A particle in a floor plan of 14 rectangles

· · · A · · · ·
· · B C D E F G
H I J K L M · ·
· · · N · · · ·

The columns are 2, 3, 1, 1, 4, 2, 3 and 4 wide, and the rows, from the top, 4, 3, 2 and 1 high. Bound the lowest eigenvalue λ of the continuum −∇² in the lettered region, with ψ = 0 on its walls. Where is the coarse lower bound's slack?

Bounds are rounded outwards (lower ones down, upper ones up). Gaps come from the printed bounds.

Enlarging the region lowers λ, so the enclosing 20×10 box gives λ ≥ π²(1/400 + 1/100) ≥ 0.1233. Rounding it into a disc of the same area 76 also lowers it (Faber–Krahn), so λ ≥ 2.4048²π/76 ≥ 0.2390. Along a wall-to-wall chord of length ℓ, the kinetic energy is at least π²/ℓ² per unit probability. Summed over the axis-parallel chords through a point, 1/ℓ² is 1/225 + 1/100 = 13/900 in C; 1/169 + 1/100 = 269/16900 in K; 1/225 + 1/25 = 2/45 in B, D and E; 1/169 + 1/25 = 194/4225 in J, L and M; 1/225 + 1/9 = 26/225 in F and G; 1/169 + 1/4 = 173/676 in H and I; and no less in A and N. So λ ≥ 13π²/900 ≥ 0.1425.

The inscribed 8×5 rectangle BCDEJKLM gives λ ≤ 89π²/1600 ≤ 0.5490. A better trial state mixes the normalized ground states of two rectangles, each extended by zero: u₁ on BCDEJKLM (8×5, level 0.5490) and u₂ on BCDEFG (15×3, level 1.141). Where they overlap, (∫uᵢuⱼ, ∫∇uᵢ·∇uⱼ) is (0.473, 0.208) for u₁u₂. These are rounded to the safe side, and ψ = 10u₁ + u₂ has ∫ψ² ≥ 110.46 and ∫|∇ψ|² ≤ 60.201, so λ ≤ 0.5451.

Hersch's method gives each shared edge its own number p, and adds p∫ψ² over that edge to the energy on one side and −p∫ψ² on the other, which changes nothing in total. Each rectangle then separates into intervals with these Robin coefficients at their ends (∞ at walls), and λ is at least the lowest rectangle's level. The table gives each interval's two coefficients and its ground state, with rounded constants and coordinates measured within the rectangle, and adds up the exact levels, each rounded down.

rectangle | x ends: ground state | y ends: ground state | level ≥
A | (∞, ∞): sin(πx) | (−3.05, ∞): sinh(3.05(4−y)) | 9.869 − 9.303 = 0.566
B | (∞, −0.88): sin(0.593x) | (−0.12, ∞): sin(0.434(3−y)) | 0.351 + 0.188 = 0.539
C | (0.88, −0.33): sin(0.468x + 0.49) | (0.13, 3.05): sin(0.543(3−y) + 0.18) | 0.218 + 0.295 = 0.513
D | (0.33, 0.25): cos(0.347x − 0.76) | (0.2, ∞): sin(0.627(3−y)) | 0.120 + 0.392 = 0.512
E | (−0.25, 0.76): sin(0.220(2−x) + 0.28) | (0.36, ∞): sin(0.685(3−y)) | 0.048 + 0.469 = 0.517
F | (−0.76, 0.76): exp(−0.76x) | (∞, ∞): sin(πy/3) | −0.578 + 1.096 = 0.518
G | (−0.76, ∞): sinh(0.756(4−x)) | (∞, ∞): sin(πy/3) | −0.573 + 1.096 = 0.523
H | (∞, −1.4): sinh(1.39x) | (∞, ∞): sin(πy/2) | −1.930 + 2.467 = 0.537
I | (1.4, −1.39): sinh(1.39x + 2.8) | (∞, ∞): sin(πy/2) | −1.933 + 2.467 = 0.534
J | (1.39, −0.69): sinh(0.459x + 0.34) | (∞, 0.12): sin(0.855y) | −0.211 + 0.731 = 0.520
K | (0.69, −0.29): sin(0.420x + 0.55) | (3.07, −0.13): sin(0.582y + 0.19) | 0.176 + 0.338 = 0.514
L | (0.29, 0.26): cos(0.340x − 0.71) | (∞, −0.2): sin(0.632y) | 0.115 + 0.399 = 0.514
M | (−0.26, ∞): sin(0.572(2−x)) | (∞, −0.36): sin(0.446y) | 0.327 + 0.198 = 0.525
N | (∞, ∞): sin(πx) | (∞, −3.07): sinh(3.06y) | 9.869 − 9.342 = 0.527

Hence λ ≥ 0.512, set by D. Subdividing tightens this. Each row below uses the optimal p on its grid for the lower bound, and Rayleigh–Ritz with piecewise biquadratic functions for the upper one. Graded parts grow as 1:3:5:… from both ends.

parts per side | numbers p | functions | lower | upper | gap/upper | time
1 | 16 | 33 | 0.514 | 0.532 | 3.4% | 7 ms
2 equal | 88 | 177 | 0.5181 | 0.5268 | 1.7% | 20 ms
4 equal | 400 | 801 | 0.5214 | 0.5257 | 0.82% | 50 ms
8 equal | 1696 | 3393 | 0.5233 | 0.5253 | 0.38% | 0.1 s
8 graded | 1696 | 3393 | 0.52420 | 0.52506 | 0.16% | 0.4 s
16 graded | 6976 | 13953 | 0.52476 | 0.52502 | 0.050% | 0.7 s

The certificate's 0.512 closes 95% of the gap between Faber–Krahn's 0.2390 and the upper bound 0.52502.

With undivided rectangles, the best p makes all 14 levels equal, and their Lagrange multipliers act as probabilities. On the best trial state the 14 inequalities have a total slack of 0.52502 − 0.514 ≈ 0.011. The shares, uncertified, are:

rectangle | multiplier | trial probability | slack
D | 51.9% | 53.5% | 2.0%
L | 23.1% | 23.5% | 2.5%
E | 10.8% | 9.7% | 42.6%
C | 5.2% | 5.2% | 10.8%
M | 3.4% | 3.3% | 5.5%
K | 2.7% | 2.6% | 12.0%
B | 0.9% | 0.9% | 3.0%
F | 1.1% | 0.7% | 7.0%
J | 0.8% | 0.6% | 11.1%
I | 0.1% | <0.1% | 2.0%
A | <0.1% | <0.1% | 0.7%
N | <0.1% | <0.1% | 0.8%
the other two together | <0.1% | <0.1% | <0.1%